Ground-state phase diagram of the hard-core lattice gas on the centred square lattice

The infinite centred square lattice consists of the integer points (x, y), of type A where x + y is even and B where it is odd, with metric R² = x² + y². Each site has an occupation n = 0 or 1, and H = Σ V nᵢnⱼ − Σ μ nᵢ, counting each pair once, with couplings labelled by symmetry class. No two particles may form a pair of class 1, 2 or 2′.

class | R² | example | pairs per site
1 | 1 | (0,0) to (1,0), A–B | 2
2 | 2 | (0,0) to (1,1), A–A | 1
2′ | 2 | (1,0) to (0,1), B–B | 1
3 | 4 | (0,0) to (2,0), A–A | 1

Bound the ground-state energy per site, E₀, for all real V₃, μ_A and μ_B.

With spatial averages θ = ⟨n⟩ and P = ⟨nᵢnⱼ⟩, the energy per site is E = −(1/2)μ_A θ_A − (1/2)μ_B θ_B + V₃P₃. An inequality that holds in every state of a small cluster can be averaged over all the cluster's symmetry images. That makes it a linear constraint on these moments in any configuration, periodic or not. Below, a, b, c, … are the values on a cluster's sites, in order, and brackets give the classes of their pairs.

On the pair a (0,0), b (2,0) [types AA; in class 3], L₁ = ⟨b(1−a)⟩ = θ_A − P₃ ≥ 0.
On the square a (0,0), b (1,0), c (0,1), d (1,1) [types ABBA; all pairs excluded], only one particle fits, so L₂ = 1 − 2θ_A − 2θ_B ≥ 0.
On the centred square a (1,−1), b (0,0), c (1,0), d (2,0), e (1,1) [types AABAA; ab, ac, ad, bc, be, cd, ce, de excluded; ae, bd in class 3], the integer N = a+b+c+d+e has ⟨N⟩ = 4θ_A + θ_B and ⟨N²⟩ = 4θ_A + θ_B + 4P₃, so (N−1)(N−2) ≥ 0 gives L₃ = 1 − 4θ_A − θ_B + 2P₃ ≥ 0.
On a (0,0), b (1,0), c (2,0), d (0,1), e (1,1), f (2,1), g (1,2) [types ABABABB], add these lines, whose means follow the arrows:
  −(a + c + e) → −3θ_A
  g − (b + d + f) → −2θ_B
  2ac → 2P₃
  df − bg → 0, in a further class 3′, with R² = 4
  af + cd − (ag + cg) → 0, in a further class 4, with R² = 5
Over 16 allowed states the least sum is −1, so L₄ = 1 − 3θ_A − 2θ_B + 2P₃ ≥ 0.

These, with the obvious θ_B ≥ 0 and P₃ ≥ 0, enclose a polytope with 6 vertices. As E is linear, its least value at a vertex bounds E₀ from below.

vertex | k with Lₖ = 0 | θ_A | θ_B | P₃ | E
I | 1 | 0 | 0 | 0 | 0
II | 1, 2, 3 | 1/2 | 0 | 1/2 | (2V₃ − μ_A)/4
III | 1, 2, 4 | 0 | 1/2 | 0 | −μ_B/4
IV | 2, 3, 4 | 1/4 | 1/4 | 1/8 | (V₃ − μ_A − μ_B)/8
V | 3 | 1/4 | 0 | 0 | −μ_A/8
VI | 3, 4 | 1/5 | 1/5 | 0 | (−μ_A − μ_B)/10

Periodic structures realize these:
I: the empty lattice.
II: particles only at (0,0), with periods (2,0), (0,2) (4-site √2×√2 cell).
III: particles only at (1,0), with periods (2,0), (0,2) (4-site √2×√2 cell).
IV: particles only where 2x + y ≡ 0 mod 4 (8-site cell).
V: particles only at (0,0), with periods (2,2), (2,−2) (8-site 2×2 cell).
VI: particles only where 2x + y ≡ 0 mod 5 (10-site √5×√5 cell).

As all 6 are realized, the bound is always exact. A realized vertex is a ground state wherever no adjacent vertex (in brackets) is lower:
I: 2V₃ ≥ μ_A (II), μ_B ≤ 0 (III), μ_A ≤ 0 (V).
II: μ_A ≥ 2V₃ (I), μ_A ≥ 2V₃ + μ_B (III), μ_A ≥ 3V₃ + μ_B (IV), μ_A ≥ 4V₃ (V).
III: μ_B ≥ 0 (I), 2V₃ + μ_B ≥ μ_A (II), V₃ + μ_B ≥ μ_A (IV), 3μ_B ≥ 2μ_A (VI).
IV: 3V₃ + μ_B ≥ μ_A (II), μ_A ≥ V₃ + μ_B (III), μ_A + μ_B ≥ 5V₃ (VI).
V: μ_A ≥ 0 (I), 4V₃ ≥ μ_A (II), μ_A ≥ 4μ_B (VI).
VI: 2μ_A ≥ 3μ_B (III), 5V₃ ≥ μ_A + μ_B (IV), 4μ_B ≥ μ_A (V).

The last table starts from the box in which each moment has its own range, and admits the Lₖ by cluster size. It counts the region's vertices and those that a structure realizes. The searches whose results were kept took 0.1 s, with candidate clusters and inequalities already listed.

inequalities | vertices | realized | relative volume
none | 8 | 1 | 73.8
up to 2 sites | 6 | 1 | 36.9
up to 4 sites | 4 | 3 | 1.54
up to 5 sites | 5 | 4 | 1.03
up to 7 sites | 6 | 6 | 1.00